Ranking nine arrangements of Li₃He⁹⁺ at R = 1 bohr

Two electrons (three for doublets and quartets) move in the continuum around fixed charges Z = 3, 3, 3 and 2. In atomic units Ĥ is the sum of h = −∇²/2 − ΣZ/r for each electron and the Coulomb energies among the electrons and among the centres. With R = 1, the shapes are:
(a) Li(1), Li(2), He and Li(3) lie on a line in that order, with spacing R (C∞v)
(b) Li(1), Li(2), Li(3) and He lie on a line in that order, with spacing R (C∞v)
(c) Li(1), Li(2), He and Li(3) lie on a line in that order, with spacings R, 2R/3 and R (C∞v)
(d) Li(1), Li(2), Li(3) and He lie on a line in that order, with spacings R, 2R/3 and R (C∞v)
(e) Li(1), Li(2), He and Li(3) lie on a line in that order, with spacings R, 3R/2 and R (C∞v)
(f) Li(1), Li(2), Li(3) and He lie on a line in that order, with spacings R, 3R/2 and R (C∞v)
(g) Li(1), Li(2), He and Li(3) lie on a line in that order, with spacings R, 2R and R (C∞v)
(h) Li(1), Li(2), Li(3) and He lie on a line in that order, with spacings R, 2R and R (C∞v)
(i) Li(1), Li(2) and Li(3) form an equilateral triangle, at a distance R from He at its centre (D3h)
How are their lowest singlets, triplets, doublets and quartets ordered?

Bounds are rounded outwards (lower ones down, upper ones up). Widths come from the printed bounds.

Each shape's own Coulomb energy, and certified bounds on its lowest one-electron levels, are:

shape | centres' energy | lower bounds on the levels of h
(a) | 2·6/1 + 9/1 + 6/2 + 9/2 + 9/3 = 31.5 | 1σ −11.221, 2σ −9.608, 3σ −8.932
(b) | 6/1 + 2·9/1 + 6/2 + 9/2 + 6/3 = 33.5 | 1σ −11.909, 2σ −10.473, 3σ −8.963
(c) | 6/0.667 + 6/1 + 9/1 + 6/1.667 + 9/1.667 + 9/2.667 ≈ 36.37 | 1σ −12.504, 2σ −10.118, 3σ −9.345
(d) | 9/0.6667 + 6/1 + 9/1 + 6/1.6667 + 9/1.6667 + 6/2.6667 ≈ 39.75 | 1σ −13.841, 2σ −10.777, 3σ −9.148
(e) | 6/1 + 9/1 + 6/1.5 + 6/2.5 + 9/2.5 + 9/3.5 ≈ 27.571 | 1σ −10.368, 2σ −8.941, 3σ −8.416
(f) | 6/1 + 9/1 + 9/1.5 + 6/2.5 + 9/2.5 + 6/3.5 ≈ 28.714 | 1σ −10.607, 2σ −9.710, 3σ −8.546
(g) | 6/1 + 9/1 + 6/2 + 6/3 + 9/3 + 9/4 = 25.25 | 1σ −9.950, 2σ −8.561, 3σ −8.046
(h) | 6/1 + 9/1 + 9/2 + 6/3 + 9/3 + 6/4 = 26 | 1σ −10.154, 2σ −9.089, 3σ −8.254
(i) | 3·6/1 + 3·9/1.7321 ≈ 33.588 | 1a₁′ −11.327, 1e′ −9.874, 2a₁′ −7.948

The electrons' repulsion is positive, so filling those levels gives a lower bound, called bare. Bazley's bound restores part of the repulsion, by the Cauchy–Schwarz inequality 1/r₁₂ ≥ (Q r₁₂ Q)⁻¹ on a set Q of orbital pairs. Correlated Gaussians give the upper bound. If that lies below Bazley's bound ρ on the next level of the same symmetry (or a later one, if several are treated together), their residual, weighted by the inverse kinetic energy, gives a third lower bound (Temple and Lehmann). The lowest singlet has no node and so is totally symmetric, while for other spins the lower bounds are taken over every symmetry and Gaussians are tried in the likeliest. The leading configurations' weights are uncertified. Energies below include the centres' own, unrounded. Each enclosure's width is divided by the difference between the table's highest and lowest upper bounds, and braces group overlapping enclosures.

singlet | lowest found | bare | Bazley | best enclosure | width
(a) | ¹Σ⁺ (1σ)² 92% | 9.058 | 10.458 | [10.57469, 10.57666] | 0.028%
(b) | ¹Σ⁺ (1σ)² 95% | 9.682 | 11.001 | [11.088044, 11.088999] | 0.014%
(c) | ¹Σ⁺ (1σ)² 96% | 11.367 | 12.962 | [13.09254, 13.09361] | 0.015%
(d) | ¹Σ⁺ (1σ)² 98% | 12.068 | 13.785 | [13.897249, 13.897481] | 0.0033%
(e) | ¹Σ⁺ (1σ)² 93% | 6.835 | 8.224 | [8.35565, 8.35912] | 0.050%
(f) | ¹Σ⁺ (1σ)² 57% | 7.500 | 8.740 | [8.81033, 8.81554] | 0.074%
(g) | ¹Σ⁺ (1σ)² 96% | 5.350 | 6.728 | [6.88554, 6.88838] | 0.041%
(h) | ¹Σ⁺ 1σ 2σ 75% | 5.692 | 7.095 | [7.2791, 7.2810] | 0.027%
(i) | ¹A₁′ (1a₁′)² 97% | 10.934 | 12.053 | [12.108484, 12.108662] | 0.0025%

So (g) < (h) < (e) < (f) < (a) < (b) < (i) < (c) < (d), with (g) the lowest of these by at least 0.39072. Of 36 comparisons with the upper bounds, the bare bounds settle 27, Bazley's 36 and the best 36. Without the centres' energy the order is (d) < (c) < (b) < (i) < (a) < (f) < (e) < (h) < (g).

triplet | lowest found | bare | Bazley | best enclosure | width
(a) | ³Σ⁺ 1σ 2σ 96% | 10.671 | 11.304 | [11.32208, 11.32402] | 0.022%
(b) | ³Σ⁺ 1σ 2σ 99% | 11.118 | 11.922 | [11.948502, 11.949279] | 0.0086%
(c) | ³Σ⁺ 1σ 2σ 98% | 13.753 | 14.561 | [14.58640, 14.58921] | 0.031%
(d) | ³Σ⁺ 1σ 2σ 98% | 15.132 | 16.095 | [16.113903, 16.114743] | 0.0093%
(e) | ³Σ⁺ 1σ 2σ 98% | 8.262 | 8.686 | [8.70509, 8.70619] | 0.012%
(f) | ³Σ⁺ 1σ 2σ 99% | 8.397 | 8.965 | [8.988911, 8.989523] | 0.0068%
(g) | ³Σ⁺ 1σ 2σ over 99% | 6.739 | 7.067 | [7.119751, 7.120319] | 0.0063%
(h) | ³Σ⁺ 1σ 2σ over 99% | 6.757 | 7.181 | [7.308554, 7.309023] | 0.0052%
(i) | ³E′ 1a₁′ 1e′ over 99% | 12.387 | 13.142 | [13.157664, 13.158006] | 0.0038%

So (g) < (h) < (e) < (f) < (a) < (b) < (i) < (c) < (d), with (g) the lowest of these by at least 0.188235. Of 36 comparisons with the upper bounds, the bare bounds settle 33, Bazley's 36 and the best 36. Without the centres' energy the order is (d) < (c) < (b) < (i) < (a) < (f) < (e) < (h) < (g).

doublet | lowest found | bare | Bazley | best enclosure | width
(c) | ²Σ⁺ | 1.249 | 4.508 | [4.508, 4.675] | 3.0%
(h) | ²Σ⁺ | −3.397 | −1.134 | [−0.8879, −0.8410] | 0.85%
(i) | ²E′ | 1.060 | 3.833 | [3.833, 3.932] | 1.8%

No doublet was sought for (a), (b), (d), (e), (f) or (g). For the others (h) < (i) < (c), with (h) the lowest of these by at least 4.6740. Of 3 comparisons with the upper bounds, the bare bounds settle 2, Bazley's 3 and the best 3. Without the centres' energy the order is (c) < (i) < (h).

quartet | lowest found | bare | Bazley | best enclosure | width
(c) | ⁴Σ⁺ | 4.408 | 6.533 | [6.5679, 6.5911] | 0.38%
(h) | ⁴Σ⁺ | −1.497 | 0.255 | [0.4973, 0.5133] | 0.26%
(i) | ⁴A₂′ | 2.513 | 4.637 | [4.66626, 4.66808] | 0.030%

No quartet was sought for (a), (b), (d), (e), (f) or (g). For the others (h) < (i) < (c), with (h) the lowest of these by at least 4.15296. Of 3 comparisons with the upper bounds, the bare bounds settle 2, Bazley's 3 and the best 3. Without the centres' energy the order is (c) < (i) < (h).